Which solvable potential comes closest to the smeared Cornell potential for strangeonium?

In the continuum in three dimensions, H = −2∇² + V(r), in GeV and GeV⁻¹, for two quarks of mass 0.5, with V(r) = −0.6 erf(0.5r)/r + 0.18r. With n radial nodes, bound the levels (n = 1, ℓ = 2), (n = 2, ℓ = 1), (n = 0, ℓ = 6) and (n = 2, ℓ = 3) by pointwise comparison with solvable potentials. Errors, in brackets, are relative to the kinetic energy.

Bounds are rounded outwards (lower ones down, upper ones up). Errors and the gap come from the printed numbers.

Let U be V plus the centrifugal term. If U − W ≥ c everywhere, min–max puts each level above c plus W's level, and U − W ≤ c puts it below. Each c is proved in interval arithmetic, for rounded parameters. Only some of the forms tried are listed. On each side the last is the best, leaving aside any that barely improves on a simpler one. Errors are measured from the middle of the node count's interval.

For n = 1, ℓ = 2, U = −0.6 erf(0.5r)/r + 0.18r + 12/r², and a validated node count gives 2.1725 < E < 2.1726, with a kinetic energy near 0.782.
- The Coulomb form, W = 2[s(s − 1)/r² − b/r], has the level 2[−b²/(2n + 2s)²]. With s = 3 and b = 4.62: W = 12/r² − 9.24/r and U − W ≥ 2.4941, tightest at r ≈ 6.9. Adding 2[−(4.62/8)²] ≈ −0.6670 gives E ≥ 1.827 (44%).
- The Pöschl–Teller form, W = 2[α²s(s − 1)/sinh²(αr) − α²b(b + 1) sech²(αr)], has the level 2[−α²(b − s − 2n)²] if b > s + 2n. With α = 0.079, s = 2.77 and b = 15.3: W = 0.0611979978/sinh²(0.079r) − 3.11288598 sech²(0.079r) and U − W ≥ 3.5431, tightest at r ≈ 10. Adding 2[−(0.079·10.53)²] ≈ −1.3840 gives E ≥ 2.159 (1.7%).
- From below, the search found no gain from moving s away from 3 in the Coulomb form.
- The oscillator form, W = 2[s(s − 1)/r² + b²r²], has the level 2[b(4n + 2s + 1)]. With s = 3 and b = 0.0736: W = 12/r² + 0.01083392r² and U − W ≤ 0.6771, tightest at r ≈ 8.7. Adding 2[0.0736·11] ≈ 1.6192 gives E ≤ 2.297 (16%).
- The trigonometric Rosen–Morse form, W = 2[s(s − 1)α²/sin²(αr) − bα cot(αr)], has the level 2[−b²/(2n + 2s)² + α²(n + s)²] inside a wall at π/α. With α = 0.14, s = 4.04 and b = 4.4: W = 0.48143872/sin²(0.14r) − 1.232 cot(0.14r) and U − W ≤ 1.5808, tightest at r ≈ 3.8 and 11. Adding 2[0.7056² − (4.4/10.08)²] ≈ 0.6147 gives E ≤ 2.196 (3.0%).
- From above, the search found no gain from moving s away from 3 in the oscillator form.
The gap is 4.7%. This is how far the two best curves lie from U:
r | 2.6 | 4 | 9 | 11 | 13
probability inside r | 2% | 14% | 50% | 82% | 97%
Pöschl–Teller, below | 0.0393 | 0.0064 | 0.0054 | 0.0019 | 0.0347
trigonometric Rosen–Morse, above | 0.1178 | 0.0013 | 0.0147 | 0.0001 | 0.0421

For n = 2, ℓ = 1, U = −0.6 erf(0.5r)/r + 0.18r + 4/r², and a validated node count gives 2.4041 < E < 2.4042, with a kinetic energy near 0.856.
- Coulomb, with s = 2 and b = 4.61: W = 4/r² − 9.22/r and U − W ≥ 2.4912, tightest at r ≈ 6.9. Adding 2[−(4.61/8)²] ≈ −0.6641 gives E ≥ 1.827 (67%).
- Pöschl–Teller, with α = 0.08, s = 1.8 and b = 15.6: W = 0.018432/sinh²(0.08r) − 3.314688 sech²(0.08r) and U − W ≥ 3.5992, tightest at r ≈ 2.5 and 11. Adding 2[−(0.08·9.8)²] ≈ −1.2293 gives E ≥ 2.369 (4.1%).
- Oscillator, with s = 2 and b = 0.0696: W = 4/r² + 0.00968832r² and U − W ≤ 0.7727, tightest at r ≈ 9.6. Adding 2[0.0696·13] ≈ 1.8096 gives E ≤ 2.583 (21%).
- Trigonometric Rosen–Morse, with α = 0.15, s = 2.97 and b = 3.55: W = 0.2632905/sin²(0.15r) − 1.065 cot(0.15r) and U − W ≤ 1.6137, tightest at r ≈ 2.6 and 12. Adding 2[0.7455² − (3.55/9.94)²] ≈ 0.8564 gives E ≤ 2.471 (7.8%).

For n = 0, ℓ = 6, U = −0.6 erf(0.5r)/r + 0.18r + 84/r², and a validated node count gives 2.81522 < E < 2.81523, with a kinetic energy near 0.978.
- Coulomb, with s = 7 and b = 9.71: W = 84/r² − 19.42/r and U − W ≥ 3.681, tightest at r ≈ 10. Adding 2[−(9.71/14)²] ≈ −0.9621 gives E ≥ 2.718 (9.9%).
- Pöschl–Teller, with α = 0.05, s = 6.55 and b = 29.4: W = 0.1817625/sinh²(0.05r) − 4.4688 sech²(0.05r) and U − W ≥ 5.42382, tightest at r ≈ 8.2. Adding 2[−(0.05·22.85)²] ≈ −2.61061 gives E ≥ 2.8132 (0.21%).
- Oscillator, with s = 7 and b = 0.0654: W = 84/r² + 0.00855432r² and U − W ≤ 0.8907, tightest at r ≈ 11. Adding 2[0.0654·15] ≈ 1.9620 gives E ≤ 2.853 (3.9%).
- Trigonometric Rosen–Morse, with α = 0.094, s = 8.8 and b = 10.1: W = 1.21300608/sin²(0.094r) − 1.8988 cot(0.094r) and U − W ≤ 2.10822, tightest at r ≈ 8.3 and 13. Adding 2[0.8272² − (10.1/17.6)²] ≈ 0.709881 gives E ≤ 2.8182 (0.30%).

For n = 2, ℓ = 3, U = −0.6 erf(0.5r)/r + 0.18r + 24/r², and a validated node count gives 2.9457 < E < 2.9458, with a kinetic energy near 1.03.
- Coulomb, with s = 4 and b = 7.84: W = 24/r² − 15.68/r and U − W ≥ 3.295, tightest at r ≈ 9.2. Adding 2[−(7.84/12)²] ≈ −0.854 gives E ≥ 2.44 (49%).
- Pöschl–Teller, with α = 0.058, s = 3.67 and b = 24.4: W = 0.0659269992/sinh²(0.058r) − 4.16974528 sech²(0.058r) and U − W ≥ 4.8129, tightest at r ≈ 4.6 and 14. Adding 2[−(0.058·16.73)²] ≈ −1.8831 gives E ≥ 2.929 (1.6%).
- Oscillator, with s = 4 and b = 0.0629: W = 24/r² + 0.00791282r² and U − W ≤ 0.972, tightest at r ≈ 12. Adding 2[0.0629·17] ≈ 2.139 gives E ≤ 3.12 (17%).
- Trigonometric Rosen–Morse, with α = 0.11, s = 5.48 and b = 6.92: W = 0.59411968/sin²(0.11r) − 1.5224 cot(0.11r) and U − W ≤ 2.052, tightest at r ≈ 4.7 and 14. Adding 2[0.8228² − (6.92/14.96)²] ≈ 0.9261 gives E ≤ 2.979 (3.2%).

By these comparisons, the step from (n = 1, ℓ = 2) up to (n = 2, ℓ = 1) is between 0.17 and 0.32, which proves their order.